Ground state of 3 logarithmic charges on the interval (−2, 3) beside 3 fixed charges

3 classical unit charges move on the interval (−2, 3), with the pair energy −ln|x − x′|. Each also has the energy U(x) = −ln|x + 2| − (1/2) ln|x| − 5 ln|x − 3|, from a charge 1 fixed at −2, a charge 1/2 fixed at 0 and a charge 5 fixed at 3. Find the lowest energy E₀, and how many charges lie on each side of 0.

Bounds, including the cost of any other n, are rounded outwards (lower ones down, upper ones up). Gaps come from the printed bounds.

With the order fixed, and the number n of charges left of 0, every term is convex, so the energy lies above its tangent plane and a stationary point is that sector's minimum. Following Stieltjes, let y = Π(x − x_i). The force on x_i from the other mobile charges is y″/(2y′), and must equal U′ = −1/(x + 2) − (1/2)/x − 5/(x − 3). So (x³ − x² − 6x)y″ + (13x² + 13x − 6)y′ vanishes at all 3 zeros of y, and is a multiple of y. The leading power fixes the factor as 45x + λ, with λ still free.

Moving 45xy to the left leaves a tridiagonal eigenvalue problem for λ:
1 ↦ −45x
x ↦ −32x² + 13x − 6
x² ↦ −17x³ + 24x² − 24x
x³ ↦ 33x³ − 54x²
The leading minors of λ minus this matrix, by the three-term recursion, are
λ
λ² − 13λ − 270
λ³ − 37λ² − 726λ + 6480
λ⁴ − 70λ³ − 423λ² + 42372λ + 34020

The last has 4 real roots. Each gives a y with a different n, as isolating its zeros in interval arithmetic shows, so every sector is covered. Σx and E use the unrounded zeros.
λ | Σx | zeros | n | E, at least
−23.326 | −3.313 | −1.739, −1.167, −0.407 | 3 | −19.3420
−0.797 | −1.988 | −1.687, −0.974, 0.673 | 2 | −19.762690
27.42 | −0.328 | −1.574, 0.237, 1.009 | 1 | −17.9757
66.704 | 1.983 | 0.116, 0.573, 1.293 | 0 | −13.1137
Each sector attains its E, so −19.762690 ≤ E₀ ≤ −19.762689, with n = 2. Any other n costs at least 0.42 more. For n = 2, y ≈ x³ + 1.988x² − 0.1469x − 1.105.

Cluster bounds, for comparison. Averaging over all subsets of m charges, E is 6/(m(m − 1)) times the mean energy of a subset in the weaker field tU, with t = (m − 1)/2. The same equation gives a subset's minimum. The last column is the gap per pair, relative to the unit coupling.
m | t | best positions | minimum | factor | lower bound | gap
2 | 1/2 | −1.57, 0.62 | −6.80330 | 3 | −20.410 | 22%